Boundary terms in a cluster bound for the Hubbard model on a chain with four-rings, pentagons and four sites per cell at n = 7/8

Spin-½ electrons move on an infinite one-dimensional lattice with sites A, B, C and D in each cell. Each cell's bonds, with the far end's cell offset in brackets, are of five types:
  α: A–C
  β: A–D
  γ: B–D
  δ: A–A(1)
  ζ: B–D(1), D–B(1)
Coordination numbers are 4 for A and D, 3 for B, and 1 for C.

  H = −Σ_bonds t T_ij + Σ_sites U d_i,

with T_ij = Σ_σ (c†_iσ c_jσ + h.c.), n_i = n_i↑ + n_i↓ and d_i = n_i↑ n_i↓. Here t = 1 and U = 4. There are n = 7/8 electrons per site, or 7/2 per cell, and e is the ground-state energy per site.

Take the cluster A0 B0 C0 D0 A1 D1, with sites numbered 1 to 6 in that order. Sites are named by position, so B1 is site B of cell 1. Which equalities between the means of equivalent operators raise its lower bound on e most, starting from equal weights?

Bounds are rounded outwards (lower ones down, upper ones up). Gaps and percentages come from the printed numbers.

Averaging a ground state over the lattice's symmetries keeps its energy and gives equivalent terms equal means. So if a cluster operator h has the same total coefficient, for each type of term, as one cell of H − μ Σ n_i, then 4e − 3.5μ = ⟨h⟩, which is at least the lowest level λ of h over all sectors of particle number and Sᶻ. Each bound has its own best μ, and a cluster's means refer to a mixture of the lowest states of h with the right density. The cluster has the bonds α 13, β 14 56, γ 24, δ 15, ζ 26. Equal weights give
  h = −(T_13 + T_15 + T_24) − 0.5(T_14 + T_56) − 2 T_26 + 2(d_1 + d_4 + d_5 + d_6) + 4(d_2 + d_3) − μ[0.5(n_1 + n_4 + n_5 + n_6) + (n_2 + n_3)],
and e ≥ −1.3625 at μ ≈ 1.00. The largest sector has 400 states. Some of the means that should agree are (uncertified)
  d_1 0.142, d_5 0.069;
  d_4 0.046, d_6 0.176;
  n_1 0.912, n_5 0.801;
  n_4 0.861, n_6 0.988.

Upper bounds come from trial states. Uncorrelated sites, filled at random so as to minimize just the on-site terms, have energy 0. A Hartree–Fock state (local spins up to 0.38, a net spin of 0.05 per site) gives e ≤ −0.7324. Matrix-product states of bond dimension 16, 40 and 100 give e ≤ −0.7527, −0.8055 and −0.8346. A gap is the distance from a lower bound to −0.8346, relative to the energy 0.8346 gained over the uncorrelated sites.

If operators F and G are equivalent in the lattice, a multiple of F − G may be added to h, and the best one forces ⟨F⟩ = ⟨G⟩. We write X_ij = Σ_σ (c†_iσ c_jσ + h.c.) n_i,−σ and Y_ij = Σ_σ (c†_iσ c_jσ + h.c.)(n_i,−σ − n_j,−σ)². For the five types of operator whose means disagree most, among simple ones on up to three orbitals, imposing just the most violated relation gives
  n_1 n_6 − n_4 n_5, with mean 0.241: e ≥ −1.3553;
  n_4 T_16 − n_6 T_45, with mean 0.170: e ≥ −1.3601;
  n_5 T_16 − n_1 T_45, with mean 0.162: e ≥ −1.3599;
  T_16 − T_45, with mean 0.160: e ≥ −1.3602;
  d_6 T_15 − d_4 T_15, with mean 0.159: e ≥ −1.3485.
Each step below makes such trials and keeps the best, reoptimizing all coefficients. An arrow is a translation, and ~ another symmetry.
step | F | G | their sites | ⟨F⟩, ⟨G⟩ before | both after | lower bound | its rise as a share of the starting gap
1 | d_6 T_15 | d_4 T_15 | D1 A0 A1 ~ D0 A0 A1 | 0.210, 0.051 | 0.134 | −1.3485 | 2.7%
2 | n_5 T_16 | n_1 T_45 | A1 A0 D1 ~ A0 D0 A1 | −0.181, −0.562 | −0.296 | −1.3426 | 1.1%
3 | X_45 | X_61 | D0 A1 ~ D1 A0 | 0.078, −0.058 | −0.037 | −1.3377 | 0.9%
4 | d_1 T_56 | d_5 T_14 | A0 A1 D1 ~ A1 A0 D0 | 0.086, 0.023 | 0.060 | −1.3333 | 0.8%
5 | n_1 n_5 n_6 | n_1 n_4 n_5 | A0 A1 D1 ~ A0 D0 A1 | 0.591, 0.512 | 0.540 | −1.3324 | 0.2%
6 | X_46 | X_64 | D0 D1 ~ D1 D0 | 0.254, 0.157 | 0.207 | −1.3282 | 0.8%
7 | n_4 n_5 | n_1 n_6 | D0 A1 ~ A0 D1 | 0.799, 0.739 | 0.767 | −1.3270 | 0.2%
8 | T_16 | T_45 | A0 D1 ~ D0 A1 | −0.190, −0.242 | −0.201 | −1.3260 | 0.2%
9 | Y_45 | Y_16 | D0 A1 ~ A0 D1 | −0.038, −0.081 | −0.069 | −1.3251 | 0.2%

At step 4 the largest mismatch, 0.079 between X_54 and X_16, would have gained 0.0013, against 0.0044 for the one kept. Steps 1, 2, 3, 4, 5, 6, 7, 8 and 9 bring in operators that h did not contain. Rounded to three decimals, the final certificate, at μ = 0.867, adds to h
  0.576(d_6 T_15 − d_4 T_15) + 0.117(n_5 T_16 − n_1 T_45) + 0.07(X_45 − X_61) + 0.557(d_1 T_56 − d_5 T_14) + 0.355(n_1 n_5 n_6 − n_1 n_4 n_5) + 0.322(X_46 − X_64) + 0.086(n_4 n_5 − n_1 n_6) + 0.175(T_16 − T_45) + 0.163(Y_45 − Y_16).
With 0, 1, 2, … electrons the lowest levels are about 0.00, −2.97, −5.33, −7.10, −8.335, −8.335, −8.335, −8.01, −6.54, −3.71, −0.01, 3.97, 9.06. The proved minimum gives e ≥ [−8.3349 + 0.867 × 3.5]/4 = −1.3251.

Optimizing the weights of H's terms imposes 5 relations and gives −1.3360. Whole families, with S_i the spin at i, P_ij = c†_i↑ c†_i↓ c_j↓ c_j↑ + h.c., S_ij = ½ c†_i σ c_j + h.c. (σ being the Pauli matrices) and R_kij = c†_k↑ c†_k↓ (c_i↓ c_j↑ + c_j↓ c_i↑) + h.c., add to that:
family | more relations | lower bound | share of that gap closed
+ R_kij | 6 | −1.3274 | 1.7%
+ X_ij | 6 | −1.3275 | 1.7%
+ S_k·S_ij | 6 | −1.3281 | 1.6%
+ n_k T_ij | 6 | −1.3289 | 1.4%
+ n_k n_i n_j | 2 | −1.3308 | 1.0%
+ T_ij | 1 | −1.3311 | 1.0%
+ n_i n_j | 2 | −1.3315 | 0.9%
+ d_k T_ij | 6 | −1.3317 | 0.9%
+ n_i d_j | 6 | −1.3323 | 0.7%
+ n_k S_i·S_j | 6 | −1.3335 | 0.5%
+ Y_ij | 2 | −1.3345 | 0.3%
+ P_ij | 2 | −1.3352 | 0.2%
+ S_i·S_j | 2 | −1.3355 | 0.1%
+ d_k S_i·S_j | 6 | −1.3357 | 0.1%
+ the families on up to two orbitals together | 23 | −1.3174 | 3.7%
+ the families on up to three orbitals together | 61 | −1.3135 | 4.5%
The first eight families' largest mismatches at the optimized weights are R_156 0.001 against R_514 −0.094; X_16 −0.006 against X_54 −0.095; S_5·S_14 0.106 against S_1·S_56 0.007; n_5 T_16 −0.204 against n_1 T_45 −0.532; n_1 n_5 n_6 0.529 against n_1 n_4 n_5 0.464; T_16 −0.090 against T_45 −0.444; n_1 n_6 0.776 against n_4 n_5 0.726; d_5 T_16 −0.051 against d_1 T_45 −0.092.
The family d_i d_j, with two relations, gains next to nothing alone and has no row. The last row took 2 s from a warm start, and the nine chosen relations reach 76% of its gain over their starting point.

The gap 0.4789 of the best bound splits among the terms of H by the difference of their uncertified means:
term | coefficient per site | mean in the bound | in the best trial state | part of the gap
d_i on A | 1 | 0.124 | 0.106 | −0.018
d_i on B | 1 | 0.139 | 0.071 | −0.068
d_i on C | 1 | 0.037 | 0.046 | 0.009
d_i on D | 1 | 0.110 | 0.095 | −0.015
T_ij on α bonds | −0.25 | 1.142 | 1.191 | −0.012
T_ij on β bonds | −0.25 | 0.467 | 0.723 | −0.064
T_ij on γ bonds | −0.25 | 1.034 | 0.625 | 0.102
T_ij on δ bonds | −0.25 | 1.229 | 0.527 | 0.176
T_ij on ζ bonds | −0.5 | 1.511 | 0.773 | 0.369

Result: −1.3135 ≤ e ≤ −0.8346, a gap of 57%. The lower bound comes from adding the families on up to three orbitals together, by a separate certificate that is not shown. The best mean-field energy found, −0.7324, is too high by 0.1022 to 0.5811.